Is there a complete gap above band 2 of a tetragonal lattice with space group P4̄2₁c?

An atom in the infinite continuum has H = −∇² + V with

V = −1.5 (cos x cos z + cos y cos z) − 1.5 (sin 2x sin y − sin x sin 2y) − (cos 2x sin z − cos 2y sin z).

The coordinates are the phases bᵢ·r of the cell's reciprocal basis, so ∇² = ∂x² + ∂y² + 1.5∂z², with energies in units of ħ²b₁²/2m. Reciprocal vectors G = (h, j, l) have integer entries, and |G|² = h² + j² + 1.5l². Bound Δ = min E₃(k) − max E₂(k), over the whole Brillouin zone of the primitive cell.

Bounds are rounded outwards (lower ones down, upper ones up), and squared distances are rounded up. Percentages and bounds on Δ come from the printed numbers, unless marked “before rounding” or “by slope”.

Term by term V ≥ −(1.5×2 + 1.5×2 + 1×2) = −8, and subdividing the cell proves V ≥ v = −3.32. Treated as separate oscillators (uncertified), the wells give Δ ≈ 1.1.

well at (in units of π) | per primitive cell | V | curvatures κ | quanta √(2κ) | lowest level
(0.17, 0.54, 0.29) | 8 | −3.32 | 2.29, 3.97, 9.22 | 2.14, 2.82, 4.29 | 1.31
(0, 0, 0) | 2 | −3.00 | 1.50, 1.50, 4.50 | 1.73, 1.73, 3.00 | 0.23

Symmetry and time reversal leave 1/16 of the zone, a polyhedron with corners Γ = (0, 0, 0), X = (1/2, 0, 0), Z = (0, 0, 1/2), M = (1/2, 1/2, 0), R = (1/2, 0, 1/2) and A = (1/2, 1/2, 1/2), where |k|² ≤ 7/8. Plane waves up to a cutoff give upper bounds. On the rest H(k) ≥ d(G) = (|G| − |k|max)² − 3.32. If every d exceeds 0.5, subtracting Σ V|G⟩⟨G|V/(d − 0.5) over them (Schur) gives a lower matrix, whose levels below 0.5 are lower bounds at every k. Where a coarse search puts the edges, the two matrices give:

G² up to | waves | least d | E₂ at Γ | E₃ at M
4 | 31 | (√5 − 0.935)² − 3.32 ≈ −1.6 | ≤ −0.078, no lower bound | ≤ 0.177, no lower bound
7 | 73 | (√8 − 0.935)² − 3.32 ≈ 0.3 | ≤ −0.210, no lower bound | ≤ −0.009, no lower bound
11.5 | 153 | (√13 − 0.935)² − 3.32 ≈ 3.8 | [−0.2632, −0.2533] | [−0.115, −0.074]
18.5 | 291 | (√19 − 0.935)² − 3.32 ≈ 8.4 | [−0.2575, −0.2560] | [−0.0835, −0.0806]
25 | 425 | (√26 − 0.935)² − 3.32 ≈ 14.0 | [−0.25676, −0.25663] | [−0.08225, −0.08190]

With 425 waves, the symmetry points and corners show that Δ ≤ −0.081 + 0.257 = 0.176:

k | levels for V = 0 | lower bands, roughly | E₂ | E₃
Γ | 0, 1 (×4) | −0.70 | [−0.257, −0.256] | [0.218, 0.219]
X | 1/4 (×2), 5/4 (×4) | −0.52 | [−0.523, −0.522] | [0.224, 0.225]
Z | 3/8 (×2), 11/8 (×8) | −0.48 | [−0.485, −0.484] | [0.437, 0.438]
M | 1/2 (×4) | −0.44 | [−0.443, −0.442] | [−0.083, −0.081]
R | 5/8 (×4) | −0.44 | [−0.439, −0.438] | [0.202, 0.203]
A | 7/8 (×8) | −0.39 | [−0.394, −0.392] | [0.248, 0.249]

In between, use that H(k) − |k|² is affine in k. Cut the domain into eight cells and freeze the two lowest states of each centre. Their top Ritz value is at least E₂ and convex in k, so the corners prove E₂ ≤ −0.079:

corners (worst 6 cells) | top Ritz value there
Γ, X, M, (1/4, 1/4, 1/4) | −0.079, −0.408, −0.304, −0.290
Γ, Z, (1/4, 0, 1/4), (1/4, 1/4, 1/4) | −0.095, −0.294, −0.326, −0.309
Γ, X, (1/4, 0, 1/4), (1/4, 1/4, 1/4) | −0.114, −0.390, −0.325, −0.299
(1/4, 1/4, 1/4), X, M, A | −0.312, −0.360, −0.347, −0.144
(1/4, 1/4, 1/4), X, R, A | −0.313, −0.327, −0.333, −0.179
(1/4, 1/4, 1/4), Z, R, A | −0.291, −0.323, −0.350, −0.207

For E₃, cut the domain afresh, and in each cell add to the lower matrix a large multiple of the projector on the centre's two lowest states. That has rank two, so the least eigenvalue μ is still at most E₃. For any point c, μ − |k − c|² is concave in k, so its least value at the corners bounds the whole cell. With rounded entries this gives E₃ ≥ −0.149:

corners (worst 6 cells) | μ there | c | squared distance to c | least difference
(1/4, 1/4, 1/4), X, M, A | 0.066, 0.166, −0.138, 0.129 | (0.5, 0.5, 0.07) | 0.174, 0.258, 0.008, 0.278 | −0.149
(1/4, 1/4, 0), (1/2, 1/4, 0), M, (3/8, 3/8, 1/8) | 0.003, 0.001, −0.144, −0.045 | M | 0.125, 0.063, 0, 0.055 | −0.144
Γ, Z, R, A | 0.165, 0.369, 0.094, 0.046 | (0.28, 0.28, 0.28) | 0.275, 0.230, 0.200, 0.170 | −0.124
Γ, X, R, (1/4, 1/4, 1/4) | 0.096, 0.189, 0.059, 0.039 | (0.26, 0, 0.26) | 0.169, 0.159, 0.144, 0.063 | −0.085
(1/4, 1/4, 0), (1/2, 1/4, 0), (3/8, 3/8, 1/8), (1/4, 1/4, 1/4) | 0.004, −0.001, −0.044, 0.084 | (0.38, 0.36, 0.11) | 0.048, 0.045, 0.001, 0.059 | −0.046
(1/4, 1/4, 0), X, (1/2, 1/4, 0), (1/4, 1/4, 1/4) | −0.030, 0.194, 0.034, 0.038 | (0.25, 0.25, 0.03) | 0.002, 0.127, 0.064, 0.073 | −0.035

Conversely, E₂ ≥ −0.25676 at Γ and E₃ ≤ −0.08190 at M, so Δ ≤ 0.17486. The slack is the distance to that, as a share of its size. Now bisect the worst cell repeatedly, each half keeping its parent's bound if that is better. Here the corner values and distances aren't rounded. For comparison, the last column uses only that √(E + 3.32) has slope at most 1 in k, with at least as many cells.

cells | max E₂ ≤ | min E₃ ≥ | Δ ≥ | slack | time | Δ ≥, by slope
3 + 3 | 0.049 | −0.220 | −0.269 | 254% | 1.9 s | −3.388
8 + 8 | −0.079 | −0.146 | −0.067 | 138% | 6.7 s | −2.484
40 + 40 | −0.2529 | −0.0841 | 0.1688 | 3.5% | 34 s | −1.265
200 + 200 | −0.25663 | −0.08225 | 0.17438 | 0.27% | 170 s | −0.501

So 0.17438 ≤ Δ ≤ 0.17486, and the gap is complete. Before rounding, the cutoff's uncertainty in the two levels behind the upper bound makes up nearly all of this interval. Discarding the cells whose bounds rule them out puts the maximum within 0.077 of Γ and the minimum within 0.099 of M, up to symmetry, so the gap is indirect. The oscillator estimate is about 6.3 times the gap.

The same proof at other depths gives:

V scaled by | max E₂ | min E₃ | Δ
0.25 | [0.848, 0.849] | [0.459, 0.461] | [−0.390, −0.387]
0.5 | [0.534, 0.536] | [0.346, 0.347] | [−0.190, −0.187]
0.75 | [0.158, 0.159] | [0.162, 0.163] | [0.003, 0.005]
1 | [−0.25676, −0.25663] | [−0.08225, −0.08190] | [0.17438, 0.17486]

The gap opens between 0.5 and 0.75 times this depth.